Adsorbed layer on the triangular lattice, with a hard core, V₃, V₄ and V₅

The infinite triangular lattice consists of the integer points (x, y), with metric R² = x² + xy + y². Each site has an occupation n = 0 or 1, and H = Σ V nᵢnⱼ, counting each pair once, with couplings labelled by symmetry class. No two particles may form a pair of class 1 or 2. The particles model adatoms on the fcc hollow sites of a (111) face, ignoring any lower symmetry of the substrate.

class | R² | example | pairs per site
1 | 1 | (0,0) to (1,0) | 3
2 | 3 | (0,0) to (1,1) | 3
3 | 4 | (0,0) to (2,0) | 3
4 | 7 | (0,0) to (2,1) | 6
5 | 9 | (0,0) to (3,0) | 3

Bound the least energy per site E₀ at each coverage θ from 0 to close packing, for (V₃, V₄, V₅) = (20, 7, 11), (4, 1, 3), (10, 6, 1), (5, 2, 5), (1, 1, 1), (12, 3, 1), (5, −1, −3), (5, 3, −1) and (12, 9, −2).

With spatial averages θ = ⟨n⟩ and P = ⟨nᵢnⱼ⟩, the energy per site is E = 3V₃P₃ + 6V₄P₄ + 3V₅P₅. An inequality that holds in every state of a small cluster can be averaged over all the cluster's symmetry images. That makes it a linear constraint on these moments in any configuration, periodic or not. Below, a, b, c, … are the values on a cluster's sites, in order, and brackets give the classes of their pairs. Coexisting domains of two structures attain the chord between their points (θ, E). Kanamori's method proves a chord to be E₀ by writing E minus the chord as a sum of nonnegative terms.

For (20, 7, 11), E = 60P₃ + 42P₄ + 33P₅. A search of periodic cells suggests these structures, with moments (θ, P₃, P₄, P₅):
I: the empty lattice; (0, 0, 0, 0); E = 0
II: particles only at (0,0), with periods (2,2), (−2,4) (12-site 2√3×2√3 cell); (1/12, 0, 0, 0); E = 0
III: particles only where 2x − y ≡ 0 mod 8 (8-site cell); (1/8, 0, 1/24, 0); E = 7/4
IV: particles only where 2x − y ≡ 0 mod 7 (7-site √7×√7 cell); (1/7, 0, 1/14, 0); E = 3
V: particles only at (0,0), (2,0), with periods (2,2), (−2,4) (12-site 2√3×2√3 cell); (1/6, 1/12, 0, 0); E = 5
VI: particles only at (0,0), with periods (2,0), (0,2) (4-site 2×2 cell); (1/4, 1/4, 0, 0); E = 15

Chord I–II is exact, as E = 60P₃ + 42P₄ + 33P₅ ≥ 0.
On the 12-site cluster a (0,−1), b (1,−1), c (2,−1), d (−1,0), e (0,0), f (1,0), g (2,0), k (−1,1), l (0,1), m (1,1), o (−1,2), p (0,2) [39 pairs excluded; ac, al, bk, bm, cl, df, do, eg, ep, fo, gp, km in class 3; ag, am, ao, bo, bp, cd, ck, cp, dm, dp, gk, go in 4; ap, co, dg in 5], the integer N = a+b+c+d+e+f+g+k+l+m+o+p has ⟨N⟩ = 12θ and ⟨N²⟩ = 12θ + 24P₃ + 24P₄ + 6P₅, so (N−1)(N−2) ≥ 0 gives L₁ = 1 − 12θ + 12P₃ + 12P₄ + 3P₅ ≥ 0.
Chord II–III is exact, as E − (42θ − 7/2) = (7/2)L₁ + 18P₃ + (45/2)P₅ ≥ 0.
On the 10-site cluster a (1,−1), b (2,−1), c (0,0), d (1,0), e (2,0), f (0,1), g (1,1), k (2,1), l (0,2), m (1,2) [ab, ac, ad, ae, af, bc, bd, be, bg, cd, cf, cg, de, df, dg, dk, dl, ef, eg, ek, em, fg, fl, fm, gk, gl, gm, kl, km, lm excluded; ag, bf, bk, ce, cl, dm, el, fk in 3; ak, al, bl, bm, ck, cm in 4; am in 5], N = a+b+c+d+e+f+g+k+l+m has ⟨N⟩ = 10θ and ⟨N²⟩ = 10θ + 16P₃ + 12P₄ + 2P₅, so (N−1)(N−2) ≥ 0 gives L₂ = 1 − 10θ + 8P₃ + 6P₄ + P₅ ≥ 0.
Chord III–IV is exact, as E − (70θ − 7) = 7L₂ + 4P₃ + 26P₅ ≥ 0.
On a (0,−1), b (1,−1), c (−1,0), d (0,0), e (1,0), f (2,0), g (−1,1), k (0,1) [ab, ac, ad, ae, ag, bc, bd, be, bf, bk, cd, cg, ck, de, dg, dk, ef, eg, ek, fk, gk excluded; ak, bg, ce, df in 3; af, fg in 4; cf in 5], N = a+b+c+d+e+f+g+k has ⟨N⟩ = 8θ and ⟨N²⟩ = 8θ + 8P₃ + 4P₄ + 2P₅, so (N−1)(N−2) ≥ 0 gives L₃ = 1 − 8θ + 4P₃ + 2P₄ + P₅ ≥ 0.
Chord IV–V is exact, as E − (84θ − 9) = 6L₂ + 3L₃ + 24P₅ ≥ 0.
Chord V–VI is exact, as E − (120θ − 15) = 15L₃ + 12P₄ + 18P₅ ≥ 0.
On (0,0), (1,0), (3,0) [ab excluded; bc in 3; ac in 5], (a+b−c)(a+b−c−1) ≥ 0 gives L₄ = θ − P₃ − P₅ ≥ 0.
On a (1,−1), b (−2,0), c (0,0), d (0,1) [ac, ad, cd excluded; bc in 3; ab, bd in 4], N = a−b+c+d has ⟨N⟩ = 2θ and ⟨N²⟩ = 4θ − 2P₃ − 4P₄, so N(N−1) ≥ 0 gives L₅ = θ − P₃ − 2P₄ ≥ 0.
Also 1/4 − θ = (1/4)L₃ + (3/4)L₄ + (1/4)L₅ + (1/2)P₅, so VI is close-packed.

So at chemical potential μ the ground state has θ = 1/12 for 0 < μ < 42, θ = 1/8 for 42 < μ < 70, θ = 1/7 for 70 < μ < 84 and θ = 1/6 for 84 < μ < 120. A linear program at fixed θ also bounds E₀, starting from the range that the one-site moment leaves each term alone (Fréchet's inequalities). The table gives its bound at the θ of II, III, IV, V and VI as larger clusters are admitted, and the worst gap there, relative to |E| = 15 of VI.

θ | 1/12 | 1/8 | 1/7 | 1/6 | 1/4 | gap
each term alone (Fréchet) | 0 | 0 | 0 | 0 | 0 | 100%
plus L on ≤ 3 sites | 0 | 0 | 0 | 0 | 0 | 100%
plus L on ≤ 4 sites | 0 | 0 | 0 | 0 | 0 | 100%
plus L on ≤ 8 sites | 0 | 0 | 15/7 | 5 | 15 | 12%
plus L on ≤ 10 sites | 0 | 7/4 | 3 | 5 | 15 | 0
plus L on ≤ 12 sites | 0 | 7/4 | 3 | 5 | 15 | 0

For (4, 1, 3), E = 12P₃ + 6P₄ + 9P₅. The candidates are:
I: θ = 0, E = 0
II: θ = 1/12, E = 0
III: θ = 1/8, E = 1/4
IV: θ = 1/7, E = 3/7
VI: θ = 1/4, E = 3

Chord I–II is exact, as E = 12P₃ + 6P₄ + 9P₅ ≥ 0.
Chord II–III is exact, as E − (6θ − 1/2) = (1/2)L₁ + 6P₃ + (15/2)P₅ ≥ 0.
Chord III–IV is exact, as E − (10θ − 1) = L₂ + 4P₃ + 8P₅ ≥ 0.
Chord IV–VI is exact, as E − (24θ − 3) = 3L₃ + 6P₅ ≥ 0.
So θ = 1/12 for 0 < μ < 6, θ = 1/8 for 6 < μ < 10 and θ = 1/7 for 10 < μ < 24. At θ = 1/4 the linear program's bound, with Fréchet's inequalities always kept, drops from 3 to 21/10 without L₃. No other single L matters there.

For (10, 6, 1), E = 30P₃ + 36P₄ + 3P₅. The candidates are:
I: θ = 0, E = 0
II: θ = 1/12, E = 0
VII: particles only at (0,0), with periods (3,0), (0,3) (9-site 3×3 cell); (1/9, 0, 0, 1/9); E = 1/3
V: θ = 1/6, E = 5/2
VI: θ = 1/4, E = 15/2

Chord I–II is exact, as E = 30P₃ + 36P₄ + 3P₅ ≥ 0.
Chord II–VII is exact, as E − (12θ − 1) = L₁ + 18P₃ + 24P₄ ≥ 0.
On a (2,−1), b (0,0), c (1,0), d (2,0), e (−1,1), f (0,1), g (1,1), k (0,2), l (1,2) [ab, ac, ad, ag, bc, be, bf, bg, cd, ce, cf, cg, ck, df, dg, dl, ef, ek, fg, fk, fl, gk, gl, kl excluded; af, bd, bk, cl, dk, eg in 3; ae, ak, al, bl, de, el in 4], N = a+b+c+d+e+f+g+k+l has ⟨N⟩ = 9θ and ⟨N²⟩ = 9θ + 12P₃ + 12P₄, so (N−1)(N−2) ≥ 0 gives L₆ = 1 − 9θ + 6P₃ + 6P₄ ≥ 0.
Chord VII–V is exact, as E − (39θ − 4) = L₁ + 3L₆ + 6P₄ ≥ 0.
On a (2,−1), b (−1,0), c (0,0), d (1,0), e (−1,1), f (0,1), g (1,1), k (0,2) [ac, ad, ag, bc, be, bf, cd, ce, cf, cg, de, df, dg, dk, ef, ek, fg, fk, gk excluded; af, bd, ck, eg in 3; ab, ae, ak, bg, bk in 4], N = a+b+c+d+e+f+g+k has ⟨N⟩ = 8θ and ⟨N²⟩ = 8θ + 8P₃ + 10P₄, so (N−1)(N−2) ≥ 0 gives L₇ = 1 − 8θ + 4P₃ + 5P₄ ≥ 0.
Chord V–VI is exact, as E − (60θ − 15/2) = 3L₃ + (9/2)L₇ + (15/2)P₄ ≥ 0.
So θ = 1/12 for 0 < μ < 12, θ = 1/9 for 12 < μ < 39 and θ = 1/6 for 39 < μ < 60.

For (5, 2, 5), E = 15P₃ + 12P₄ + 15P₅. The candidates are:
I: θ = 0, E = 0
II: θ = 1/12, E = 0
III: θ = 1/8, E = 1/2
V: θ = 1/6, E = 5/4
VI: θ = 1/4, E = 15/4

Chord I–II is exact, as E = 15P₃ + 12P₄ + 15P₅ ≥ 0.
Chord II–III is exact, as E − (12θ − 1) = L₁ + 3P₃ + 12P₅ ≥ 0.
Chord III–V is exact, as E − (18θ − 7/4) = (1/4)L₁ + (3/2)L₂ + (51/4)P₅ ≥ 0.
Chord V–VI is exact, as E − (30θ − 15/4) = (15/4)L₃ + (9/2)P₄ + (45/4)P₅ ≥ 0.
So θ = 1/12 for 0 < μ < 12, θ = 1/8 for 12 < μ < 18 and θ = 1/6 for 18 < μ < 30.

For (1, 1, 1), E = 3P₃ + 6P₄ + 3P₅. The candidates are:
I: θ = 0, E = 0
II: θ = 1/12, E = 0
V: θ = 1/6, E = 1/4
VI: θ = 1/4, E = 3/4

Chord I–II is exact, as E = 3P₃ + 6P₄ + 3P₅ ≥ 0.
Chord II–V is exact, as E − (3θ − 1/4) = (1/4)L₁ + 3P₄ + (9/4)P₅ ≥ 0.
Chord V–VI is exact, as E − (6θ − 3/4) = (3/4)L₃ + (9/2)P₄ + (9/4)P₅ ≥ 0.
So θ = 1/12 for 0 < μ < 3 and θ = 1/6 for 3 < μ < 6.

For (12, 3, 1), E = 36P₃ + 18P₄ + 3P₅. The candidates are:
I: θ = 0, E = 0
II: θ = 1/12, E = 0
VII: θ = 1/9, E = 1/3
IV: θ = 1/7, E = 9/7
VIII: particles only where 2x − y ≡ 0 mod 6 (6-site cell); (1/6, 1/18, 1/36, 1/18); E = 8/3
VI: θ = 1/4, E = 9

Chord I–II is exact, as E = 36P₃ + 18P₄ + 3P₅ ≥ 0.
Chord II–VII is exact, as E − (12θ − 1) = L₁ + 24P₃ + 6P₄ ≥ 0.
Chord VII–IV is exact, as E − (30θ − 3) = 3L₂ + 12P₃ ≥ 0.
On a (1,−1), b (0,0), c (1,0), d (3,0), e (0,1) [ab, ac, ae, bc, be, ce excluded; cd in 3; ad, de in 4; bd in 5], N = a+b+c−d+e has ⟨N⟩ = 3θ and ⟨N²⟩ = 5θ − 2P₃ − 4P₄ − 2P₅, so N(N−1) ≥ 0 gives L₈ = θ − P₃ − 2P₄ − P₅ ≥ 0.
Chord IV–VIII is exact, as E − (58θ − 7) = 3L₂ + 4L₃ + 4L₈ ≥ 0.
On a (1,−1), b (2,−1), c (0,0), d (1,0), e (2,0), f (3,0), g (0,1), k (1,1), l (2,1), m (0,2), add these lines, whose means follow the arrows:
  −(a + b + d + e + f + g + k + m) → −8θ
  ak + bg + df + em → 4P₃
  af + am + bm + fg + fm − cl → 4P₄
Over 31 allowed states the least sum is −1, so L₉ = 1 − 8θ + 4P₃ + 4P₄ ≥ 0.
Chord VIII–VI is exact, as E − (76θ − 10) = 7L₃ + 4L₈ + 3L₉ ≥ 0.
So θ = 1/12 for 0 < μ < 12, θ = 1/9 for 12 < μ < 30, θ = 1/7 for 30 < μ < 58 and θ = 1/6 for 58 < μ < 76.

For (5, −1, −3), E = 15P₃ − 6P₄ − 9P₅. The candidates are:
I: θ = 0, E = 0
VII: θ = 1/9, E = −1
IV: θ = 1/7, E = −3/7
VIII: θ = 1/6, E = 1/6
VI: θ = 1/4, E = 15/4

Chord I–VII is exact, as E + 9θ = 9L₈ + 24P₃ + 12P₄ ≥ 0.
Chord VII–IV is exact, as E − (18θ − 3) = 3L₂ + 12L₈ + 3P₃ ≥ 0.
Chord IV–VIII is exact, as E − (25θ − 4) = 3L₂ + L₃ + 13L₈ ≥ 0.
Chord VIII–VI is exact, as E − (43θ − 7) = 4L₃ + 13L₈ + 3L₉ ≥ 0.
So θ = 1/9 for −9 < μ < 18, θ = 1/7 for 18 < μ < 25 and θ = 1/6 for 25 < μ < 43.

For (5, 3, −1), E = 15P₃ + 18P₄ − 3P₅. The candidates are:
I: θ = 0, E = 0
VII: θ = 1/9, E = −1/3
VIII: θ = 1/6, E = 7/6
VI: θ = 1/4, E = 15/4

Chord I–VII is exact, as E + 3θ = 3L₄ + 18P₃ + 18P₄ ≥ 0.
On a (1,−1), b (2,−1), c (−1,0), d (0,0), e (1,0), f (2,0), g (−1,1), k (0,1), l (1,1), m (0,2), o (1,2), add:
  −(c + o) − 2(b + d + e + g + k + l + m) → −16θ
  2(bk + dm + gl) + ce + eo → 8P₃
  2(bg + bm + cm + go) + bc + bo + cl + do → 12P₄
  −(ao + cf) → −2P₅
Over 42 allowed states the least sum is −2, so L₁₀ = 1 − 8θ + 4P₃ + 6P₄ − P₅ ≥ 0.
Chord VII–VIII is exact, as E − (27θ − 10/3) = (2/3)L₂ + L₈ + (8/3)L₁₀ ≥ 0.
Chord VIII–VI is exact, as E − (31θ − 4) = L₈ + 2L₉ + 2L₁₀ ≥ 0.
So θ = 1/9 for −3 < μ < 27 and θ = 1/6 for 27 < μ < 31.

For (12, 9, −2), E = 36P₃ + 54P₄ − 6P₅. The candidates are:
I: θ = 0, E = 0
VII: θ = 1/9, E = −2/3
V: θ = 1/6, E = 3
VI: θ = 1/4, E = 9

Chord I–VII is exact, as E + 6θ = 6L₄ + 42P₃ + 54P₄ ≥ 0.
Chord VII–V is exact, as E − (66θ − 8) = (1/2)L₁ + (15/2)L₁₀ + 3P₄ ≥ 0.
Chord V–VI is exact, as E − (72θ − 9) = 3L₉ + 6L₁₀ + 6P₄ ≥ 0.
So θ = 1/9 for −6 < μ < 66 and θ = 1/6 for 66 < μ < 72.

The searches whose results were kept took 0.2 s, with candidate clusters and inequalities already listed.